Order of two Bloch levels at k = (1/2, 0) in an oblique lattice with plane group p2

A particle in the infinite continuum has H = −∇² + V, with

V = −0.3 C₁ + 0.2 C₂
C₁ = cos y
C₂ = cos(x − y)

The coordinates are the phases bᵢ·r of the cell's reciprocal basis, so ∇² = ∂x² + 0.5∂x∂y + 1.25∂y², with energies in units of ħ²b₁²/2m. Reciprocal vectors G = (h, j) have integer entries, and |G|² = h² + 0.5hj + 1.25j².

At Bloch vector k = (1/2, 0), sector A is odd under (x, y) → (−x, −y). Sector B is even under (−x, −y). Bound their lowest levels, E_A and E_B, and Δ = E_B − E_A.

Bounds are rounded outwards (lower ones down, upper ones up). Percentages and bounds on Δ come from the printed numbers.

Term by term, V ≥ v = −(0.3×1 + 0.2×1) = −0.5.

Sector A has symmetrized waves of kinetic energy 0.25, 1.25, 1.75, …, of which six are needed.

function | kinetic energy t | mean square
f₁ = sin(x/2) | 0.25 | 1/2
f₂ = sin(x/2 − y) | 1.25 | 1/2
f₃ = sin(x/2 + y) | 1.75 | 1/2
f₄ = sin(3x/2 − y) | 2.75 | 1/2
f₅ = sin(x/2 − 2y) | 4.75 | 1/2
f₆ = sin(3x/2 − 2y) | 5.75 | 1/2

C₁f₁ = (1/2) f₂ + (1/2) f₃
C₂f₁ = −(1/2) f₂ + (1/2) f₄
Vf₁ = −0.25 f₂ − 0.15 f₃ + 0.1 f₄
C₁f₂ = (1/2) f₁ + (1/2) f₅
C₂f₂ = −(1/2) f₁ + (1/2) f₆
Vf₂ = −0.25 f₁ − 0.15 f₅ + 0.1 f₆

So f₁ has energy θ = 0.25, and squared couplings (after normalization) w₂ = 0.25² = 0.0625, w₃ = 0.15² = 0.0225 and w₄ = 0.1² = 0.01. Orthogonal to f₁ and f₂, H ≥ t + v ≥ 1.75 − 0.5 = 1.25. So E = 0.166 is a lower bound if the Schur complement of H − E on f₁ and f₂ is nonnegative. Each other function lowers that by at most the product of its couplings over t + v − E, which leaves 1/2 × [[a, b], [b, c]], with
a = 0.084 − 0.0225/1.084 − 0.01/2.084 ≥ 0.0584
c = 1.084 − 0.0225/4.084 − 0.01/5.084 ≥ 1.0765
b = −0.25
As a > 0 and ac ≥ b², E_A ≥ 0.166. From above, f₁ + u f₂ has energy (0.25 − 0.5 u + 1.25 u²)/(1 + u²), and u = 0.24 gives E_A ≤ 0.191.

Sector B starts at t = 0.25, 1.25, 1.75, …, of which seven are needed.

function | t | mean square
g₁ = cos(x/2) | 0.25 | 1/2
g₂ = cos(x/2 − y) | 1.25 | 1/2
g₃ = cos(x/2 + y) | 1.75 | 1/2
g₄ = cos(3x/2) | 2.25 | 1/2
g₅ = cos(3x/2 − y) | 2.75 | 1/2
g₆ = cos(x/2 − 2y) | 4.75 | 1/2
g₇ = cos(x/2 + 2y) | 5.75 | 1/2

C₁g₁ = (1/2) g₂ + (1/2) g₃
C₂g₁ = (1/2) g₂ + (1/2) g₅
Vg₁ = −0.05 g₂ − 0.15 g₃ + 0.1 g₅
C₁g₃ = (1/2) g₁ + (1/2) g₇
C₂g₃ = (1/2) g₄ + (1/2) g₆
Vg₃ = −0.15 g₁ + 0.1 g₄ + 0.1 g₆ − 0.15 g₇

Here θ = 0.25, and w₂ = 0.05² = 0.0025, w₃ = 0.15² = 0.0225 and w₅ = 0.1² = 0.01. Keeping g₁ and g₃, with E = 0.2253 below 1.25 − 0.5:
a = 0.0247 − 0.0025/0.5247 − 0.01/2.0247 ≥ 0.01499
c = 1.5247 − 0.01/1.5247 − 0.01/4.0247 − 0.0225/5.0247 ≥ 1.51117
b = −0.15
As a > 0 and ac ≥ b², E_B ≥ 0.2253. From above, g₁ + u g₃ has energy (0.25 − 0.3 u + 1.75 u²)/(1 + u²), and u = 0.099 gives E_B ≤ 0.2352.

So far 0.0343 ≤ Δ ≤ 0.0692, which already puts A lower. Now let P project on a sector's n functions of least kinetic energy, listed above or not. Ritz's upper bound ignores the rest. Schur's lower bound keeps the couplings to them, but lowers V to −0.5 among them. Aronszajn's lowers W = V + 0.5 ≥ 0 to WP(PWP)⁻¹PW, and also bounds the second level, which Temple's inequality needs.

sector | n | Ritz (upper) | Schur | Aronszajn | Temple | (upper − best lower)/splitting | time
A | 1 | 0.25 | 0.12 | 0.14 | 0.10 | 198% | 4 ms
A | 3 | 0.1775 | 0.1722 | 0.1723 | 0.1666 | 9.4% | 2 ms
A | 7 | 0.17326 | 0.17305 | 0.17306 | 0.17235 | 0.36% | 3 ms
A | 16 | 0.17307443 | 0.17307438 | 0.17307439 | 0.17307400 | 7.2×10⁻⁵% | 4 ms
B | 1 | 0.250 | 0.218 | 0.220 | 0.181 | 54% | 3 ms
B | 3 | 0.2328 | 0.2277 | 0.2277 | 0.2225 | 9.2% | 3 ms
B | 7 | 0.228670 | 0.228600 | 0.228601 | 0.228322 | 0.12% | 4 ms
B | 16 | 0.22860682 | 0.22860679 | 0.22860679 | 0.22860657 | 5.4×10⁻⁵% | 4 ms

Hence 0.05553236 ≤ Δ ≤ 0.05553243, and A is lower. Among all the levels at this k (uncertified), E_A is band 1 and E_B is band 2.

First-order perturbation theory gives Δ = 0, missing the splitting. Second order gives 0.25 − 0.0625/1 − 0.0225/1.5 − 0.01/2.5 ≈ 0.16850 for A, which is provably too low, by about 8.2% of |Δ|. For B it gives 0.25 − 0.0025/1 − 0.0225/1.5 − 0.01/2.5 ≈ 0.22850, which is provably too low, by about 0.19% of |Δ|.

Against E_A ≈ 0.1730744, at n = 7 the Ritz value, 0.1732564, is 0.0001820 too high and the Schur bound, 0.1730568, is 0.0000176 too low. The omitted part of the state has mean kinetic energy 5.8 and mean potential −0.01 (uncertified), where the bound assumes −0.5. Giving every omitted function the least of their kinetic energies, 5.75, makes the Schur bound 0.1730554, which multiplies its error by 1.1.